TM gap above band 2 of a rectangular photonic crystal of square rods, with plane group p2mg

Light in the plane of an infinite crystal obeys −∇²E = (2πν)² εE, for the field perpendicular to the plane, where ν is 1 over the vacuum wavelength. The cell is spanned by perpendicular vectors of lengths 1 and 1.5. With centres in fractional coordinates, ε = 4 in squares of side 0.46 (parallel to the axes) centred at (1/4, 0.8) and (3/4, 0.2); and ε = 1 elsewhere. Bound max ν₂(k) and min ν₃(k) over the Brillouin zone.

Bounds, including that on |k|, are rounded outwards (lower ones down, upper ones up). So are the percentages that bound gap/midgap, which come from the printed bounds on ν.

Wave vectors are listed in the reciprocal basis, so exp(2πi G·r) is periodic for integers G = (h, j), and |G|² = h² + (4/9)j². The squares fill f = 2×0.46²/1.5 ≈ 0.2821 of the cell. So ε has mean 1.846 and Fourier coefficients 3 × f F S, where F is the product of sin x/x at x = π × side × each Cartesian component of G, and S is the mean of exp(−2πi G·r) over the centres. These are the first few, with each entry calculated from unrounded values:

G | G² | F | S | coefficient
(0, 1) | 4/9 | 0.852 | 0.309 | 0.223
(1, 0) | 1 | 0.687 | 0 | 0
(1, 1) | 13/9 | 0.585 | 0.951 | 0.471
(0, 2) | 16/9 | 0.486 | −0.809 | −0.333
(1, 2) | 25/9 | 0.334 | 0.588 | 0.166
(2, 0) | 4 | 0.086 | −1 | −0.073
(0, 3) | 4 | 0.086 | −0.809 | −0.059

Write [g] for a function's matrix in the kept plane waves. Ritz's method, with [ε], gives upper bounds. By Cauchy–Schwarz, multiplication by a positive g is at least the operator that is [1/g]⁻¹ on those waves and 0 on the rest. Apply that to g = c − ε, with a constant c > 4. The omitted waves then decouple and see ε = c. So replacing [ε] by c − [1/g]⁻¹ gives lower bounds, so long as each omitted wave has |k + G|² ≥ cν².

For example, at k = (0, 1/2) keep the two waves with |k + G|² = 1/9, the next having 1. The better standing wave puts 0.2821 + 0.0743 of its square in the squares, so ν₁² ≤ (1/9)/(0.3564×4 + 0.6436×1), or ν₁ ≤ 0.232. For ν = 0.225, c ≈ 19.75, and the replacement's larger eigenvalue is c − 1/(0.3564×0.063492 + 0.6436×0.053333) ≈ 2.192, at most |k|²/ν² ≈ 2.195. So ν₁ ≥ 0.225 there.

Symmetry and time reversal leave 1/4 of the zone, a quadrilateral with corners Γ = (0, 0), Y = (0, 1/2), X = (1/2, 0) and S = (1/2, 1/2). There |k| ≤ 0.601, so c = (least omitted |G| − 0.601)²/0.69², rounded down, serves up to ν = 0.69. Where a coarse search puts the edges:

waves | next G² | c | ν₂ at (1/4, 0) | ν₃ at S | time
15 | 4 | 4.11 | [0.381, 0.429] | [0.371, 0.513] | 4 ms
47 | 97/9 | 15.1 | [0.4243, 0.4272] | [0.5021, 0.5068] | 6 ms
133 | 256/9 | 47 | [0.42650, 0.42696] | [0.50564, 0.50637] | 22 ms
349 | 676/9 | 136 | [0.426831, 0.426920] | [0.50614, 0.50630] | 0.2 s

With 349 waves, the symmetry points and corners have:

k | vacuum ν² | ν₂ | ν₃
Γ | 0, 4/9 (×2) | [0.420, 0.421] | [0.534, 0.536]
Y | 1/9 (×2), 1 (×2) | [0.256, 0.257] | [0.644, 0.645]
X | 1/4 (×2), 25/36 (×4) | [0.347, 0.349] | [0.591, 0.592]
S | 13/36 (×4) | [0.376, 0.378] | [0.506, 0.507]

The quadratic form is convex in k. So on a triangle, the top Ritz value in the centre's two lowest states is greatest at a corner, and bounds ν₂ from above. Five triangles give ν₂ ≤ 0.4564:

corners | its ν there
Γ, Y, (1/4, 1/4) | 0.4564, 0.2668, 0.3905
Γ, (1/4, 0), (1/4, 1/4) | 0.4342, 0.4421, 0.4008
(1/4, 0), X, (1/4, 1/4) | 0.4381, 0.4037, 0.4301
(1/4, 1/4), Y, S | 0.3914, 0.2662, 0.4407
(1/4, 1/4), X, S | 0.4408, 0.3931, 0.4128

For ν₃, take the lower-bound form, replace it by its tangent in k at the centre, and add a large penalty, of rank two, on its own two lowest states there. The least eigenvalue is then at most ν₃², and concave in k, so it's least at a corner. Five triangles give ν₃ ≥ 0.4491:

corners | its ν there
Γ, Y, (1/4, 1/4) | 0.4884, 0.6268, 0.5421
Γ, X, (1/4, 1/4) | 0.4907, 0.4730, 0.5400
(1/4, 1/4), Y, (1/4, 1/2) | 0.5433, 0.6321, 0.5623
(1/4, 1/4), (1/4, 1/2), S | 0.5477, 0.5585, 0.4491
(1/4, 1/4), X, S | 0.5059, 0.5543, 0.4571

Now bisect the worst cell repeatedly, each half keeping its parent's bound if that is better.

triangles | max ν₂ ≤ | min ν₃ ≥ | gap/midgap ≥ | time
2 + 2 | 0.4948 | 0.3691 | not proved | 0.2 s
5 + 5 | 0.4564 | 0.4491 | not proved | 0.6 s
20 + 20 | 0.4329 | 0.4981 | 14.0% | 2.3 s
80 + 80 | 0.4272 | 0.5008 | 15.8% | 7.8 s

So 0.4272 < ν < 0.5008 has no TM mode. Conversely ν₂ ≥ 0.4270 at (15/64, 0) and ν₃ ≤ 0.5010 at (29/64, 1/2), which encloses both edges and limits the ratio to 16.0%. Before rounding, the cutoff's uncertainty in those two levels makes up 94% of the enclosures' combined width. Those two Ritz states hold 89% and 46% of their electric energy where ε = 4.

TE modes fill this gap: band 2 runs from below 0.292 at Y to above 0.526 at Γ.

With 147 waves and other sizes:

side | max ν₂ | min ν₃
0.4 | [0.449, 0.451] | [0.532, 0.534]
0.44 | [0.433, 0.435] | [0.511, 0.513]
0.48 | [0.420, 0.421] | [0.488, 0.490]
0.52 | [0.408, 0.410] | [0.465, 0.467]

Raising ε anywhere lowers every frequency, so 0.451 < ν < 0.465 stays free of TM modes even if each side errs independently by up to 0.06.